Eight protons and nine neutrons in the 0h11/2 shell with a schematic force: bounds on the lowest I = 35/2, T = 1/2 level

Eight protons and nine neutrons occupy one j = 11/2 orbit, a finite basis of 24 states. In MeV,
H = n₁ − 3 n₂ + 2 n₃ − 3 n₄ + 3 n₅ − 3 n₆ − 3 n₈ + 2 n₉ − 3 n₁₀ + 2 n₁₁,
where n_J counts the pairs of angular momentum J = 0, …, 11 (isospin 1 for even J, 0 for odd). Bound E, the lowest of the 74 levels with total spin I = 35/2 and isospin T = 1/2.

Bounds are rounded outwards (lower ones down, upper ones up), and the certificate's collected terms down. Gaps and percentages come from the printed numbers.

⟨H⟩ depends only on the mean n_J ≥ 0, so minimizing it under any conditions that every state obeys bounds E from below. There are 17·16/2 = 136 pairs, so E ≥ 136·(−3) = −408. Written as a sum over pairs, T² fixes Y = n₀ + n₂ + n₄ + n₆ + n₈ + n₁₀ at T(T + 1)/2 + 3·17·15/8 = 96. Likewise I² fixes X = 2 n₁ + 6 n₂ + 12 n₃ + 20 n₄ + 30 n₅ + 42 n₆ + 56 n₇ + 72 n₈ + 90 n₉ + 110 n₁₀ + 132 n₁₁ at I(I + 1) + 17·15·j(j + 1) = 1295/4 + 36465/4 = 9440. These sum rules give −288.00, at n₇ = 40, n₈ ≈ 88.42 and n₁₀ = 144/19.

The square of the rank-k multipole operator (k = 2, …, 11) can't be negative. Recoupled into pairs, it is G_k = 17 + 2 Σ R_k(J) n_J ≥ 0, with R_k(J) = −12(−1)^J{11/2 11/2 J; 11/2 11/2 k} (a 6j symbol). The isovector one (k ≥ 1) is G′_k = 51 + 2 (Σ_(J even) − 3 Σ_(J odd)) R_k(J) n_J ≥ 0. The seven holes form pairs too. In a channel of w = 2J + 1 (singlet) or 3(2J + 1) (triplet) states, reordering the operators counts h_J = n_J + w(1 − 2·17/24) ≥ 0 of them, so n₀ ≥ 5/4, n₁ ≥ 5/4, n₂ ≥ 25/4, n₃ ≥ 35/12, n₄ ≥ 45/4, n₅ ≥ 55/12, n₆ ≥ 65/4, n₇ ≥ 25/4, n₈ ≥ 85/4, n₉ ≥ 95/12, n₁₀ ≥ 105/4 and n₁₁ ≥ 115/12. The SO(5) quasi-spin Casimir gives n₀ = [(17 − v)(13 − v)/4 + t(t + 1) − 3/4]/12 at seniority v and reduced isospin t. State counting allows (v, t) = (5, 3/2), (5, 1/2) and (7, 1/2), with n₀ = 9/4, 2 and 5/4, so n₀ ≤ 9/4.

Of these 34 inequalities the minimum violates 17. Each step imposes the violated one that raises the bound most. Only the closest runners-up are named, and bounds come from the unrounded minima.
1. Imposing n₁₁ ≥ 115/12 gives E ≥ −268.84, at n₂ ≈ 6.67, n₇ = 365/12, n₈ ≈ 89.33 and n₁₁ = 115/12. In its place, n₉ ≥ 95/12 would give −272.17, n₅ ≥ 55/12 would give −274.25 and G′₈ (which was −87) would give −279.67.
2. Imposing n₉ ≥ 95/12 gives E ≥ −253.00, at n₂ = 43/4, n₇ = 45/2, n₈ = 341/4, n₉ = 95/12 and n₁₁ = 115/12. In its place, n₅ ≥ 55/12 would give −255.09, n₃ ≥ 35/12 would give −263.00 and n₀ ≥ 5/4 would give −265.09.
3. Imposing n₅ ≥ 55/12 gives E ≥ −239.25, at n₂ = 161/18, n₅ = 55/12, n₇ = 215/12, n₈ ≈ 87.06, n₉ = 95/12 and n₁₁ = 115/12. In its place, n₃ ≥ 35/12 would give −247.17.
4. Imposing n₃ ≥ 35/12 gives E ≥ −233.42, at n₂ = 7, n₃ = 35/12, n₅ = 55/12, n₇ = 15, n₈ = 89, n₉ = 95/12 and n₁₁ = 115/12. In its place, n₀ ≥ 5/4 would give −235.50.
5. Imposing n₀ ≥ 5/4 gives E ≥ −229.67, at n₀ = 5/4, n₂ = 62/11, n₃ = 35/12, n₅ = 55/12, n₇ = 15, n₈ ≈ 89.11, n₉ = 95/12 and n₁₁ = 115/12. In its place, n₁ ≥ 5/4 would give −232.17.
6. Imposing n₁ ≥ 5/4 gives E ≥ −228.42, at n₀ = 5/4, n₁ = 5/4, n₂ = 203/44, n₃ = 35/12, n₅ = 55/12, n₇ = 55/4, n₈ ≈ 90.14, n₉ = 95/12 and n₁₁ = 115/12. In its place, n₂ ≥ 25/4 would give no gain.
7. Imposing n₂ ≥ 25/4 gains nothing, but moves the minimum to n₀ = 5/4, n₁ = 5/4, n₂ = 25/4, n₃ = 35/12, n₅ = 55/12, n₇ = 55/4, n₈ ≈ 85.66, n₉ = 95/12, n₁₀ = 54/19 and n₁₁ = 115/12.
8. Imposing n₄ ≥ 45/4 gains nothing, but moves the minimum to n₀ = 5/4, n₁ = 5/4, n₂ = 25/4, n₃ = 35/12, n₄ = 45/4, n₅ = 55/12, n₇ = 55/4, n₈ ≈ 59.01, n₉ = 95/12, n₁₀ = 693/38 and n₁₁ = 115/12.
9. Imposing n₆ ≥ 65/4 gains nothing, but moves the minimum to n₀ = 5/4, n₁ = 5/4, n₂ = 25/4, n₃ = 35/12, n₄ = 45/4, n₅ = 55/12, n₆ = 65/4, n₇ = 55/4, n₈ ≈ 29.93, n₉ = 95/12, n₁₀ ≈ 31.07 and n₁₁ = 115/12.
10. G₂ = 17 + (10010 n₀ + 9170 n₁ + 7562 n₂ + 5330 n₃ + 2690 n₄ − 70 n₅ − 2590 n₆ − 4438 n₇ − 5110 n₈ − 4030 n₉ − 550 n₁₀ + 6050 n₁₁)/5005 is −9.0 there. Imposing G₂ ≥ 0 gains nothing, but moves the minimum to n₀ = 5/4, n₁ = 5/4, n₂ ≈ 8.45, n₃ = 35/12, n₄ = 45/4, n₅ = 55/12, n₆ = 65/4, n₇ = 55/4, n₈ ≈ 23.92, n₉ = 95/12, n₁₀ ≈ 34.88 and n₁₁ = 115/12.
11. G₅ = 17 − (14586 n₀ + 8466 n₁ − 102 n₂ − 5950 n₃ − 5695 n₄ − 307 n₅ + 4953 n₆ + 4269 n₇ − 2445 n₈ − 5625 n₉ + 4851 n₁₀ − 1089 n₁₁)/7293 is −2.2 there. Imposing G₅ ≥ 0 gives E ≥ −227.95, at n₀ = 5/4, n₁ = 5/4, n₂ = 25/4, n₃ = 35/12, n₄ ≈ 14.45, n₅ = 55/12, n₆ = 65/4, n₇ ≈ 13.52, n₈ ≈ 22.82, n₉ = 95/12, n₁₀ ≈ 34.98 and n₁₁ ≈ 9.82. In its place, G₆ (which was −2.2) would give no gain.
12. G₆ = 17 + (4862 n₀ + 2006 n₁ − 1258 n₂ − 2210 n₃ − 425 n₄ + 1651 n₅ + 1203 n₆ − 1209 n₇ − 1335 n₈ + 1885 n₉ − 803 n₁₀ + 121 n₁₁)/2431 is −0.91 there. Imposing G₆ ≥ 0 gives E ≥ −227.39, at n₀ = 5/4, n₁ = 5/4, n₂ = 25/4, n₃ = 35/12, n₄ ≈ 15.01, n₅ = 55/12, n₆ = 65/4, n₇ ≈ 13.24, n₈ ≈ 21.48, n₉ ≈ 8.43, n₁₀ ≈ 35.76 and n₁₁ = 115/12. In its place, G′₄ (which was −1.2) would give −227.80.
13. G′₄ = 51 + (6006 n₀ − 12978 n₁ + 1614 n₂ + 3174 n₃ − 2593 n₄ + 7035 n₅ − 525 n₆ − 4977 n₇ + 2373 n₈ − 999 n₉ − 2871 n₁₀ − 3267 n₁₁)/3003 is −2.91 there. Imposing G′₄ ≥ 0 gives E ≥ −227.08, at n₀ = 5/4, n₁ = 5/4, n₂ = 25/4, n₃ = 35/12, n₄ ≈ 14.097, n₅ = 55/12, n₆ ≈ 17.062, n₇ ≈ 13.081, n₈ ≈ 22.952, n₉ ≈ 8.031, n₁₀ ≈ 34.390 and n₁₁ ≈ 10.138. In its place, G₄ (which was −1.2) would give −227.38.
Now all 34 hold, and n₁₁ ≥ 115/12, n₉ ≥ 95/12, n₄ ≥ 45/4 and n₆ ≥ 65/4 are no longer tight. For a certificate, subtract the conditions with rounded multipliers, collect terms, and give all 136 pairs the lowest coefficient:
H ≥ H − 1.147 h₅ − 1.1232 h₃ − 1.7554 h₀ − 0.65538 h₁ − 0.12362 h₂ − 0.25095 G₂ − 0.37402 G₅ − 0.69693 G₆ − 0.20483 G′₄ + 3.9235 (Y − 96) − 0.0092293 (X − 9440)
≥ −310.13086 + 0.61072 n₀ + 0.61067 n₁ + 0.61067 n₂ + 0.61073 n₃ + 0.61067 n₄ + 0.61072 n₅ + 0.61067 n₆ + 0.61068 n₇ + 0.61067 n₈ + 0.61068 n₉ + 0.61067 n₁₀ + 0.61068 n₁₁
≥ −310.13086 + 136·0.61067 ≥ −227.08.
Leaving out one group at a time, the linear program falls to −230.44 without the hole pairs, to −228.42 without the even-rank G_k, to −228.42 without the odd-rank G_k and to −227.38 without the G′_k, and can spare seniority.

Trial states in this sector bound E from above. One of greatest G₂, with n_J ≈ 1.78, 1.71, 7.92, 3.46, 13.03, 5.19, 18.22, 6.91, 23.60, 9.01, 31.44, 13.71, gives E ≤ −213.00. The best I = 35/2, T = 1/2 vector in 510 determinants (0.4 s), with n_J ≈ 1.29, 1.43, 7.06, 3.22, 12.84, 5.04, 18.49, 9.18, 24.57, 9.37, 31.75, 11.76, gives E ≤ −218.90. The best vector's excess of 8.18 MeV over −227.08 comes from the certificate's terms (multiplier times value in the unrounded state), led by 0.69693·3.79 for G₆ (32%), 0.20483·10.0 for G′₄ (25%), 0.37402·3.91 for G₅ (18%), 0.25095·3.49 for G₂ (11%) and 1.147·0.453 for h₅ (6%).

For O of the form a†a†a† (T1) or a†a†a (T2), the three-body terms of O†O + OO† ≥ 0 cancel, which leaves 61 matrix conditions on the n_J, of size ≤ 12. Step 13 violates 20, above all T2 at rank 5/2 and isospin 1/2. That one implies −49 n₀ − 49 n₁ + 3 n₂ + 75 n₃ + 38 n₄ + 38 n₅ − 14 n₆ − 39 n₇ + 18 n₈ + 28 n₉ − 27 n₁₀ + 8 n₁₁ ≥ 0, where step 13 has −134, and this cut alone gives −225.38. With all 61, a minimum (uncertified) has n_J ≈ 1.25, 1.42, 6.31, 2.92, 13.82, 4.74, 18.27, 10.60, 24.89, 8.34, 31.46, 11.99.
conditions | E ≥ | gap | time
sum rules | −288.00 | 1736% | <1 ms
linear program | −227.08 | 206% | 8 ms
+ T1 | −227.08 | 206% | 40 ms
+ T2 | −222.12 | 81% | 0.1 s
Gaps to the upper bound are shares of the 3.98 MeV of binding below −214.92, the mean energy of all T = 1/2 states. So −222.12 ≤ E ≤ −218.90 MeV, with the lower bound from the T2 row, whose own certificate isn't printed.

Nearby spins have these numbers of levels, two lower bounds and upper bound.
I | levels | linear program | + T1, T2 | E ≤
27/2 | 140 | −228.22 | −223.22 | −219.76
29/2 | 123 | −227.96 | −222.97 | −219.44
31/2 | 106 | −227.69 | −222.70 | −219.40
33/2 | 89 | −227.40 | −222.42 | −219.17
35/2 | 74 | −227.08 | −222.12 | −218.90
37/2 | 59 | −226.74 | −221.80 | −218.80
39/2 | 47 | −226.38 | −221.43 | −218.56
41/2 | 36 | −226.00 | −221.03 | −218.37
A further trial vector, of unrestricted spin, puts the lowest T = 1/2 level at or below −220.82. Run on all 30 possible spins, listed or not, the linear program leaves I ≤ 55/2 for it, the least bound among the rest being −219.91 at I = 57/2. Adding T1 and T2 leaves I ≤ 41/2, the least bound among the rest being −220.61 at I = 43/2.